Which occupied and virtual blocks of T1 and T2 matter: 8 electrons in 7 orbitals of the molecule C₂H₅FO (SMILES CCOF) with its C2–H8 and C2–H9 bonds stretched to 1.45 Å

The molecule C₂H₅FO (SMILES CCOF, with its heavy atoms numbered from the left), with its C2–H8 and C2–H9 bonds stretched from 1.10 to 1.45 Å. Bond lengths in Å: C1–C2 1.52. We keep 8 electrons in 7 localized RHF/6-31G* orbitals, and freeze the other 26. Filled in the mean field: 1 = σ(C1–C2), 2 = p(O), 3 = σ(C2–H8), 4 = σ(C2–H9). Empty: 5 = σ*(C2–H8), 6 = σ*(C2–H9), 7 = σ*(C1–C2).

H = Σ h_pq E_pq + ½ Σ (pq|rs)(E_pq E_rs − δ_qr E_ps), where E_pq = a_p†a_q + b_p†b_q, and a and b annihilate up and down electrons. Our bounds are for this finite model, defined by these rounded integrals, with h_pq = h_qp, (pq|rs) = (qp|rs) = (rs|pq) and all others zero. Repulsion integrals under 15 were replaced by their mean field. All energies are in millihartree.
h11 = −3574, h22 = −3059, h33 = −3121, h44 = −3121, h55 = −2672, h66 = −2672, h77 = −2540, h13 = −117, h14 = −117, h15 = −55, h16 = −55, h17 = 414, h23 = −58, h24 = 58, h25 = 24, h26 = −24, h34 = −124, h35 = −480, h36 = −14, h37 = 57, h45 = −14, h46 = −480, h47 = 57, h56 = 80, h57 = −30, h67 = −30
(11|11) = 711, (11|22) = 297, (11|33) = 371, (11|44) = 371, (11|55) = 391, (11|66) = 391, (11|77) = 632, (22|22) = 788, (22|33) = 273, (22|44) = 273, (22|55) = 290, (22|66) = 290, (22|77) = 287, (33|33) = 589, (33|44) = 345, (33|55) = 561, (33|66) = 356, (33|77) = 366, (44|44) = 589, (44|55) = 356, (44|66) = 561, (44|77) = 366, (55|55) = 576, (55|66) = 372, (55|77) = 386, (66|66) = 576, (66|77) = 386, (77|77) = 618
(15|15) = 18, (16|16) = 18, (17|17) = 149, (34|34) = 15, (35|35) = 161, (36|36) = 17, (37|37) = 16, (45|45) = 17, (46|46) = 161, (47|47) = 16, (56|56) = 20, (57|57) = 20, (67|67) = 20
(11|17) = −19, (11|35) = 105, (11|36) = −17, (11|37) = −29, (11|45) = −17, (11|46) = 105, (11|47) = −29, (11|56) = −37, (22|17) = −41, (22|25) = −61, (22|26) = 61, (22|35) = 53, (22|46) = 53, (22|56) = −23, (33|13) = 25, (33|15) = 28, (33|17) = −78, (33|25) = 26, (33|34) = 20, (33|45) = 32, (33|46) = 89, (33|67) = 25, (44|14) = 25, (44|16) = 28, (44|17) = −78, (44|26) = −26, (44|34) = 20, (44|35) = 89, (44|36) = 32, (44|57) = 25, (55|13) = 18, (55|15) = 21, (55|17) = −90, (55|25) = 26, (55|45) = 25, (55|46) = 101, (55|67) = 21, (66|14) = 18, (66|16) = 21, (66|17) = −90, (66|26) = −26, (66|35) = 101, (66|36) = 25, (66|57) = 21, (77|35) = 106, (77|37) = −22, (77|46) = 106, (77|47) = −22, (77|56) = −30
(13|15) = 15, (14|16) = 15, (15|57) = −16, (16|67) = −16, (17|35) = −44, (17|46) = −44, (23|35) = 15, (24|46) = −15, (34|35) = 18, (34|46) = 18, (35|46) = 46, (36|56) = 15, (37|57) = 15, (45|56) = 15, (47|67) = 15

We want the energy E of the lowest singlet to within 0.4, using only some blocks of the three-index conditions. A block takes each factor from one class of the mean field's orbitals: occupied (o), {1,2,3,4}; virtual (v), {5,6,7}. The variational 2-RDM (two-electron reduced density matrix) lower bound, or bootstrap, is a semidefinite program. Its unknowns are the one- and two-body moments (expectation values), and it minimizes ⟨H⟩ under conditions that the true state meets. The moments that it finds, the minimizer, need not be those of any state. They can be taken real, and averaged over spin rotations. We start with the sum rules ⟨N⟩ = 8, ⟨E_pq N⟩ = 8⟨E_pq⟩ and ⟨S²⟩ = 0, and with ⟨O†O⟩ ≥ 0 for every O that removes two electrons (the P condition), adds two (Q) or moves one (G). At each step we try further conditions, shortlist them, and from that list keep the cheapest that meets the target, or else the cheapest that gains at least half as much as the best. A new block can be a matrix of its own, or share one with other blocks, which adds the entries between them. If it joins the last matrix that we kept, we count only the rise in cost.

For orbital 1, say, α1 = a1†a1, β1 = b1†b1, α1′ = 1 − α1, n1 = E11, m1 = 2 − n1, S1 is its spin, and z1 projects on zero occupation. A configuration lists the number of electrons in each orbital. The upper bound comes from a truncated configuration-interaction (CI) trial state, here multireference CISD (up to two electrons moved from 2222000, 2202200 or 2220020), at −15453.935. Its main configurations, with their weights rounded down, are 2222000 94.4%, 2202200 2.1%, 2220020 2.1%, 0222002 0.57%, 2211110 0.17%, 1212101 0.12%. We build several such states with the help of full CI, which is affordable here, and pick one with a small error. Full CI also guides the search, by showing how much is left to gain. Numbers are computed in floating point unless they are called proved. Proved bounds are rounded outwards. Unproved energies and gains can be off by 1 in their last digit, as we round them so that they add up. Working uses the printed numbers, an expectation value given without working uses the unrounded moments, and a 0 may be a small number rounded.

Step 1. P, Q and G give −15457.415, which leaves a gap of 3.480. We show a few of the moments, rounded, in units of 10⁻⁴. We mostly pick ones that differ a lot from the trial state's, or that a test below depends on.
moment | meaning | trial state | minimizer
m1n7 | holes in σ(C1–C2) times electrons in σ*(C1–C2) | 268 | 330
m3n6 | holes in σ(C2–H8) times electrons in σ*(C2–H9) | 55 | 161
n5n6 | electrons in σ*(C2–H8) times electrons in σ*(C2–H9) | 45 | 154
E31² | a pair from σ(C1–C2) to σ(C2–H8) | 36 | 113
E65² | a pair from σ*(C2–H8) to σ*(C2–H9) | 63 | 188
E71² | a pair from σ(C1–C2) to σ*(C1–C2) | −1542 | −1652
E63E54 | electrons from σ(C2–H8) to σ*(C2–H9) and from σ(C2–H9) to σ*(C2–H8) | 501 | 785
Against the trial state, the minimizer changes the terms of H that move no electrons by +5.60. Among the others, it saves most on moving a pair from σ(C1–C2) to σ*(C1–C2) (−1.64), then two electrons from σ(C2–H8) and σ(C2–H9) to σ*(C2–H8) and σ*(C2–H9) (−1.28), then a pair from σ(C2–H8) to σ*(C2–H9) (−0.67).
With K = n5 + n6 + n7 electrons excited, ⟨K(K − 1)⟩/⟨K⟩ would be 1 for double excitations alone. It is 1.07 in the trial state and 1.52 in the minimizer, whose excitations come in larger bunches.

To find the numbered tests, we scan thousands of simple three-index inequalities at the minimizer, and pick a few that it breaks, favouring short ones with a large estimated gain.

Erdahl's T1 condition is ⟨O†O + OO†⟩ ≥ 0 for any sum O of products of three annihilators. The three-body terms cancel.
(1) This tests the amplitude for moving a pair from σ(C1–C2) to σ(C2–H8) with the T1 operators u = a1b1a7, v = a3b3a7 and w = a4b4a7, writing (u,v) for ⟨u†v + vu†⟩.
(u,u) = ⟨α1β1α7 + α1′β1′α7′⟩ = ⟨½ n7 + z1 − ½ m1n7⟩ = ½(176) + 79 − ½(330) = 2
(v,v) = ⟨α3β3α7 + α3′β3′α7′⟩ = ⟨½ n7 + z3 − ½ m3n7⟩ = ½(176) + 239 − ½(101) = 276.5
(w,w) = ⟨α4β4α7 + α4′β4′α7′⟩ = ⟨½ n7 + z4 − ½ m4n7⟩ = ½(176) + 239 − ½(101) = 276.5
(u,v) = ⟨a3†b3†b1a1⟩ = ⟨½ E31²⟩ = ½(113) = 56.5
(u,w) = ⟨a4†b4†b1a1⟩ = ⟨½ E41²⟩ = ½(113) = 56.5
(v,w) = ⟨a4†b4†b3a3⟩ = ⟨½ E43²⟩ = ½(179) = 89.5
For O = 9u − v − w, (O,O) = 81(2) + 276.5 + 276.5 − 18(56.5) − 18(56.5) + 2(89.5) = −1140, which is impossible. The trial state gives 159.

T2 is like T1, but for products of a creator followed by two annihilators.
(2) This tests the amplitude for moving a pair from σ*(C2–H8) to σ*(C2–H9) with the T2 operators u = b5†a4a6, v = b4†a3a4 and w = b6†a4a5.
(u,u) = ⟨α4β5′α6 + α4′β5α6′⟩ = ⟨½ n6 + ¼ m4n5 − ¼ m4n6 − ¼ n5n6 + ⅓ S4·S5 + ⅓ S4·S6 + ⅓ S5·S6⟩ = ½(516) + ¼(161) − ¼(980) − ¼(154) + ⅓(−10) + ⅓(−19) + ⅓(7) ≈ 7.4
(v,v) = ⟨α3α4β4′ + α3′α4′β4⟩ = ⟨½ m4 − z4 + ⅔ S3·S4⟩ = ½(512) − 239 + ⅔(5) ≈ 20.3
(w,w) = ⟨α4α5β6′ + α4′α5′β6⟩ = ⟨½ n5 − ¼ m4n5 + ¼ m4n6 − ¼ n5n6 + ⅓ S4·S5 + ⅓ S4·S6 + ⅓ S5·S6⟩ = ½(516) − ¼(161) + ¼(980) − ¼(154) + ⅓(−10) + ⅓(−19) + ⅓(7) ≈ 417
(u,v) = ⟨a6†b4†b5a3⟩ = ⟨⅙ E43E65 + ⅓ E63E45⟩ = ⅙(−4) + ⅓(−15) ≈ −5.7
(u,w) = ⟨−a6†b6†b5a5⟩ = ⟨−½ E65²⟩ = −½(188) = −94
(v,w) = ⟨a3†b6†b4a5⟩ = ⟨⅙ E34E65 + ⅓ E64E35⟩ = ⅙(−63) + ⅓(317) ≈ 95
For O = 3u − 2v + w, (O,O) = 9(7.4) + 4(20.3) + 417 − 12(−5.7) + 6(−94) − 4(95) ≈ −311, which is impossible. The trial state gives 156.

A condition's cost is its number of Lagrange multipliers: one for an equation or inequality, and r(r + 1)/2 for each spin block with r rows, which makes 3724 for P, Q and G. Its least eigenvalue is that of its matrix at the current minimizer, in the moments' units, with a row for each distinct product of operators. Its gain is the rise in the bound when we add it and solve again.
condition | cost | least eigenvalue | gain
T1 on ooo | 220 | 9473 | 0.000
T1 on oov | 1347 | −38 | 1.201
T1 on ovv | 744 | −31 | 1.096
T1 on vvv | 37 | 9478 | 0.000
T2 on o†oo | 2380 | −1.6 | 0.000
T2 on o†ov | 5832 | −30 | 1.269
T2 on o†vv | 744 | 9473 | 0.000
T2 on v†oo | 1347 | 9465 | 0.000
T2 on v†ov | 3294 | −33 | 1.039
T2 on v†vv | 423 | 3.7 | 0.000
We keep T1 on ovv, and the gap falls to 2.384.

Step 2.
moment | meaning | trial state | minimizer
m3n6 | holes in σ(C2–H8) times electrons in σ*(C2–H9) | 55 | 135
m3n7 | holes in σ(C2–H8) times electrons in σ*(C1–C2) | 23 | 76
m4n5 | holes in σ(C2–H9) times electrons in σ*(C2–H8) | 55 | 135
E63m1 | an electron from σ(C2–H8) to σ*(C2–H9), times holes in σ(C1–C2) | 0 | −79
E63E54 | electrons from σ(C2–H8) to σ*(C2–H9) and from σ(C2–H9) to σ*(C2–H8) | 501 | 705
⟨K(K − 1)⟩/⟨K⟩ is 1.36, against 1.07 in the trial state.

(3) This tests the amplitude for moving an electron from σ(C2–H9) to σ*(C2–H8) with the T1 operators u = a3a5a7, v = a4a6a7 and w = a3a4a7.
(u,u) = ⟨α3α5α7 + α3′α5′α7′⟩ = ⟨½ m3 − ¼ m3n5 − ¼ m3n7 + ¼ n5n7 + ⅓ S3·S5 + ⅓ S3·S7 + ⅓ S5·S7⟩ = 5
(v,v) = ⟨α4α6α7 + α4′α6′α7′⟩ = ⟨½ m4 − ¼ m4n6 − ¼ m4n7 + ¼ n6n7 + ⅓ S4·S6 + ⅓ S4·S7 + ⅓ S6·S7⟩ = 5
(w,w) = ⟨α3α4α7 + α3′α4′α7′⟩ = ⟨½ n7 + ¼ m3m4 − ¼ m3n7 − ¼ m4n7 + ⅓ S3·S4 + ⅓ S3·S7 + ⅓ S4·S7⟩ = 76
(u,v) = ⟨a4†a6†a5a3⟩ = ⟨⅙ E43E65 − ⅙ E63E45⟩ = 2
(u,w) = ⟨−a5†a4α3′ + a5†a4α7⟩ = ⟨−⅙ E54m3 + ⅙ E54n7 − ⅙ E53E34 − ⅙ E74E57⟩ = −21
(v,w) = ⟨a6†a3α4′ − a6†a3α7⟩ = ⟨⅙ E63m4 − ⅙ E63n7 + ⅙ E64E43 + ⅙ E73E67⟩ = 21
For O = 3u − 3v + w, (O,O) = 9(5) + 9(5) + 76 − 18(2) + 6(−21) − 6(21) = −122, which is impossible. The trial state gives 91.

(4) This tests the amplitude for moving an electron from σ(C2–H9) to σ*(C2–H8) with the T2 operators u = b1†a3a5, v = b1†a4a6 and w = b1†a3a4.
(u,u) = ⟨β1′α3α5 + β1α3′α5′⟩ = ⟨½ m3 − ¼ m1m3 + ¼ m1n5 − ¼ m3n5 + ⅓ S1·S3 + ⅓ S1·S5 + ⅓ S3·S5⟩ = 6
(v,v) = ⟨β1′α4α6 + β1α4′α6′⟩ = ⟨½ m4 − ¼ m1m4 + ¼ m1n6 − ¼ m4n6 + ⅓ S1·S4 + ⅓ S1·S6 + ⅓ S4·S6⟩ = 6
(w,w) = ⟨β1′α3α4 + β1α3′α4′⟩ = ⟨½ m1 − ¼ m1m3 − ¼ m1m4 + ¼ m3m4 + ⅓ S1·S3 + ⅓ S1·S4 + ⅓ S3·S4⟩ = 79
(u,v) = ⟨a4†a6†a5a3⟩ = ⟨⅙ E43E65 − ⅙ E63E45⟩ = 2
(u,w) = ⟨a5†a4β1′ − a5†a4α3′⟩ = ⟨⅓ E54m1 − ⅙ E54m3 − ⅙ E51E14 − ⅙ E53E34⟩ = −24
(v,w) = ⟨−a6†a3β1′ + a6†a3α4′⟩ = ⟨−⅓ E63m1 + ⅙ E63m4 + ⅙ E61E13 + ⅙ E64E43⟩ = 24
For O = 2u − 2v + w, (O,O) = 4(6) + 4(6) + 79 − 8(2) + 4(−24) − 4(24) = −81, which is impossible. The trial state gives 90.

From here on we list a block on its own only if its least eigenvalue is negative, and among the six lowest for single blocks. We try only a few shared matrices: up to five that add a block to the last matrix that we kept and, from step 3, up to two that pair new blocks of the other type, T1 or T2. Where there are more to choose from, we compare their least eigenvalues, and favour low ones. We solve with 12 conditions, and list 6.
condition | cost | least eigenvalue | gain
T1 on oov | 1347 | −8.6 | 0.305
T2 on o†ov | 5832 | −7.6 | 0.419
T2 on v†ov | 3294 | −7.0 | 0.230
T1 on ovv and ooo in one matrix | 988 | −11 | 0.517
T1 on ovv and oov in one matrix | 3291 | −27 | 1.184
T1 on ovv and vvv in one matrix | 337 | −0.77 | 0.024
We keep T1 on ovv and oov in one matrix, and the gap falls to 1.200.

Step 3.
moment | meaning | trial state | minimizer
m3n6 | holes in σ(C2–H8) times electrons in σ*(C2–H9) | 55 | 98
m4n5 | holes in σ(C2–H9) times electrons in σ*(C2–H8) | 55 | 98
n5n6 | electrons in σ*(C2–H8) times electrons in σ*(C2–H9) | 45 | 87
E71² | a pair from σ(C1–C2) to σ*(C1–C2) | −1542 | −1582
E63E54 | electrons from σ(C2–H8) to σ*(C2–H9) and from σ(C2–H9) to σ*(C2–H8) | 501 | 619

We solve with 12 conditions, and list 6.
condition | cost | least eigenvalue | gain
T2 on o†ov | 5832 | −3.8 | 0.065
T2 on v†ov | 3294 | −3.5 | 0.070
T1 on ovv, oov and ooo in one matrix | 2020 | −5.7 | 0.260
T1 on ovv, oov and vvv in one matrix | 739 | −5.3 | 0.146
T2 on o†ov and v†oo in one matrix | 12651 | −7.5 | 0.318
T2 on o†vv and v†ov in one matrix | 7062 | −6.3 | 0.195
We keep T1 on ovv, oov and ooo in one matrix, and the gap falls to 0.940.

Step 4.
moment | meaning | trial state | minimizer
m3n6 | holes in σ(C2–H8) times electrons in σ*(C2–H9) | 55 | 83
m4n5 | holes in σ(C2–H9) times electrons in σ*(C2–H8) | 55 | 83
n5n6 | electrons in σ*(C2–H8) times electrons in σ*(C2–H9) | 45 | 71
E71² | a pair from σ(C1–C2) to σ*(C1–C2) | −1542 | −1579
E53E64 | electrons from σ(C2–H8) to σ*(C2–H8) and from σ(C2–H9) to σ*(C2–H9) | −847 | −948
Against the trial state, the minimizer changes the terms of H that move no electrons by +2.15. Among the others, it saves most on moving two electrons from σ(C2–H8) and σ(C2–H9) to σ*(C2–H8) and σ*(C2–H9) (−0.92), then a pair from σ(C1–C2) to σ*(C1–C2) (−0.55), then two electrons from σ(C1–C2) and σ(C2–H8) to σ*(C2–H8) and σ*(C1–C2) (−0.42).

We solve with 10 conditions, and list 5.
condition | cost | least eigenvalue | gain
T2 on o†ov | 5832 | −2.6 | 0.035
T2 on v†ov | 3294 | −3.5 | 0.075
T1 on ovv, oov, ooo and vvv in one matrix | 903 | −1.4 | 0.030
T2 on o†ov and v†oo in one matrix | 12651 | −4.8 | 0.184
T2 on o†vv and v†ov in one matrix | 7062 | −4.6 | 0.160
We keep T2 on o†vv and v†ov in one matrix, and the gap falls to 0.780.

Step 5.
moment | meaning | trial state | minimizer
m1 | holes in σ(C1–C2) | 153 | 161
n5 | electrons in σ*(C2–H8) | 487 | 495
n7 | electrons in σ*(C1–C2) | 149 | 158
E71² | a pair from σ(C1–C2) to σ*(C1–C2) | −1542 | −1579
E53E64 | electrons from σ(C2–H8) to σ*(C2–H8) and from σ(C2–H9) to σ*(C2–H9) | −847 | −928

We solve with 9 conditions, and list 5.
condition | cost | least eigenvalue | gain
T2 on o†ov | 5832 | −0.17 | 0.000
T2 on o†vv, v†ov and o†oo in one matrix | 10444 | −1.3 | 0.125
T2 on o†vv, v†ov and o†ov in one matrix | 18504 | −3.1 | 0.101
T2 on o†vv, v†ov and v†oo in one matrix | 7395 | −0.31 | 0.012
T2 on o†vv, v†ov and v†vv in one matrix | 3771 | −0.76 | 0.019
The last addition has cut the gain of T2 on o†ov from 0.035 to 0.000. We keep T2 on o†vv, v†ov and o†oo in one matrix, and the gap falls to 0.655.

Step 6.
moment | meaning | trial state | minimizer
m1 | holes in σ(C1–C2) | 153 | 160
n5 | electrons in σ*(C2–H8) | 487 | 494
n7 | electrons in σ*(C1–C2) | 149 | 157
E71² | a pair from σ(C1–C2) to σ*(C1–C2) | −1542 | −1574
E53E64 | electrons from σ(C2–H8) to σ*(C2–H8) and from σ(C2–H9) to σ*(C2–H9) | −847 | −909

We solve with 7 conditions, and list 3.
condition | cost | least eigenvalue | gain
T2 on o†vv, v†ov, o†oo and o†ov in one matrix | 25800 | −6.5 | 0.326
T2 on o†vv, v†ov, o†oo and v†oo in one matrix | 10899 | −0.19 | 0.015
T2 on o†vv, v†ov, o†oo and v†vv in one matrix | 5715 | −1.7 | 0.097
We keep T2 on o†vv, v†ov, o†oo and o†ov in one matrix, and the gap falls to 0.329.

T2′ extends T2 by letting each of its two squares add its own single annihilators, on any of the same orbitals, to O.
These six additions cost 49361, and meet the target. Leaving out each matrix in turn would lose 0.076 and 0.611. For comparison, P, Q and G would leave 0.910 with all of T1 at a cost of 6958, or 0.222 with all of T2′ at a cost of 74781.

For the conditions that we kept, the Lagrange multipliers write H as a constant plus terms with nonnegative expectation values (a sum-of-squares certificate, too long to print). Rounding them and the trial state, checking in exact arithmetic and rounding the result outwards proves −15454.265 ≤ E ≤ −15453.935.
Evaluating the certificate in the trial state shows where the remaining gap is, rounded so as to add up: 0.004 in P, 0.002 in Q, 0.085 in G, 0.021 in T1 on ovv, oov and ooo in one matrix and 0.217 in T2 on o†vv, v†ov, o†oo and o†ov in one matrix. Full CI gives −15454.081, so 0.146 of the gap is the trial state's own error.